An exciton in a square quantum well in a magnetic field

An electron and a hole with m_h/m_e = 1.5 lie between hard walls at z = 0 and 1. With p their relative momentum in the plane and r their distance, H = ½(p + A)² − 0.3∂²/∂z_e² − 0.2∂²/∂z_h² − 1/r, and A = 2.5(−y, x), in effective atomic units. In the continuum, enclose E, the lowest level with L_z = 0 that is even about the midplane, measured from ½π² + 2.5.

Bounds are rounded outwards (lower ones down, upper ones up), with the costs Δ rounded down, and θ and the lowest K up. Percentages come from the printed bounds, and the one after “at most” is rounded up.

With ρ the distance in the plane, 1/r ≤ 1/ρ, and dropping the diamagnetic term gives the two-dimensional level n = 1/2, E ≥ −2 − 2.5, the last term being B(L_z − 1)/2.

Subband n is sin(nπz). The next six pairs of electron and hole subbands of even parity, (2, 2), (1, 3), (3, 1), (2, 4), (3, 3) and (1, 5), cost 3, 16/5, 24/5, 39/5, 8 and 48/5 times ½π² more than the lowest, or at least Δ = 14.8, 15.7, 23.6, 38.4, 39.4 and 47.3. Hydrogen's ground state and the diamagnetic inequality give ⟨1/r⟩ ≤ √(2⟨K⟩) for the whole kinetic energy K. The ratio of that bound to K's excess over the threshold falls as K grows. So in the higher subbands it is greatest at their lowest K, about 22.3, where it's √44.6/14.8 ≤ θ = 0.46. So 0.54Δ is left after the attraction. Let V(ρ) be the elements of 1/r from the lowest subband, with V₁ the diagonal one. Keeping that subband alone, the planar well of depth V₁ bounds E from above. Completing a square with each higher subband's remaining cost gives the deeper well W = V₁ + ΣV²/(0.54Δ), which bounds it from below. The table shows three of the V. Its W sums five, unrounded, and charges the rest of the variance to the sixth Δ.
ρ | 1/ρ | V₁ | V to (2, 2) | V to (1, 3) | V to (3, 1) | variance of 1/r | W | 0.82/ρ − 0.24 + 3.125ρ²
0.04 | 25.0 | 8.02 | 3.2 | −1.7 | −1.7 | 41 | 10.9 | 20.3
0.06 | 16.7 | 6.84 | 2.5 | −1.3 | −1.3 | 20 | 8.36 | 13.4
0.08 | 12.5 | 6.02 | 2.0 | −1.0 | −1.0 | 11 | 6.94 | 10.0
0.1 | 10.0 | 5.41 | 1.6 | −0.87 | −0.87 | 6.7 | 5.99 | 7.99
0.2 | 5.00 | 3.63 | 0.73 | −0.40 | −0.40 | 1.1 | 3.74 | 3.99
0.3 | 3.33 | 2.73 | 0.39 | −0.22 | −0.22 | 0.28 | 2.76 | 2.77
0.4 | 2.50 | 2.19 | 0.23 | −0.13 | −0.13 | 0.092 | 2.20 | 2.31
0.6 | 1.67 | 1.55 | 0.096 | −0.055 | −0.055 | 0.016 | 1.55 | 2.25
0.8 | 1.25 | 1.20 | 0.048 | −0.028 | −0.028 | 0.0039 | 1.20 | 2.79
1 | 1.00 | 0.971 | 0.027 | −0.015 | −0.015 | 0.0012 | 0.971 | 3.71
The last column is proved to exceed W, so E ≥ −2.5 + 0.24 − 0.82²/(2·0.5²) ≥ −3.61. The mean squared separation along z is 1·(1/6 − 1/π²) ≈ 0.0653, so far out V₁ ≈ 1/ρ − 0.0327/ρ³.

Fine staircases put V₁'s level between −2.270 and −2.257, so E ≤ −2.257. All the V² add up to the variance of 1/r in the lowest subband, so W's sum can stop after a few terms, with the remainder charged to the next Δ:
terms | next Δ | lower | gap/binding | seconds
0 | 14.8 | −2.530 | 12% | 0.4
1 | 15.7 | −2.518 | 12% | 0.4
2 | 23.6 | −2.459 | 8.9% | 0.4
3 | 38.4 | −2.420 | 7.2% | 0.4
5 | 47.3 | −2.411 | 6.8% | 0.4
So one subband misses at most 6.9% of the binding energy, which is taken at the upper bound. The staircases' own error is 8.4% of the last gap.

The one-subband state has ⟨ρ⟩ ≈ 0.469 and ⟨V₁⟩ ≈ 2.44, and ⟨V²⟩/Δ is 0.49/14.8 ≈ 0.033 for (2, 2), 0.14/15.7 ≈ 0.0089 for (1, 3), 0.14/23.6 ≈ 0.0059 for (3, 1), 0.052/38.4 ≈ 0.0014 for (2, 4) and 0.21/39.4 ≈ 0.0053 for (3, 3) (uncertified).

Scaling the width, with each E measured from its own subband:
width | θ | lower | upper | gap/binding
0.3 | 0.13 | −2.9984 | −2.9811 | 0.58%
0.6 | 0.27 | −2.6478 | −2.5946 | 2.1%
0.8 | 0.36 | −2.5014 | −2.4090 | 3.8%
1 | 0.46 | −2.411 | −2.257 | 6.8%
1.2 | 0.56 | −2.383 | −2.129 | 12%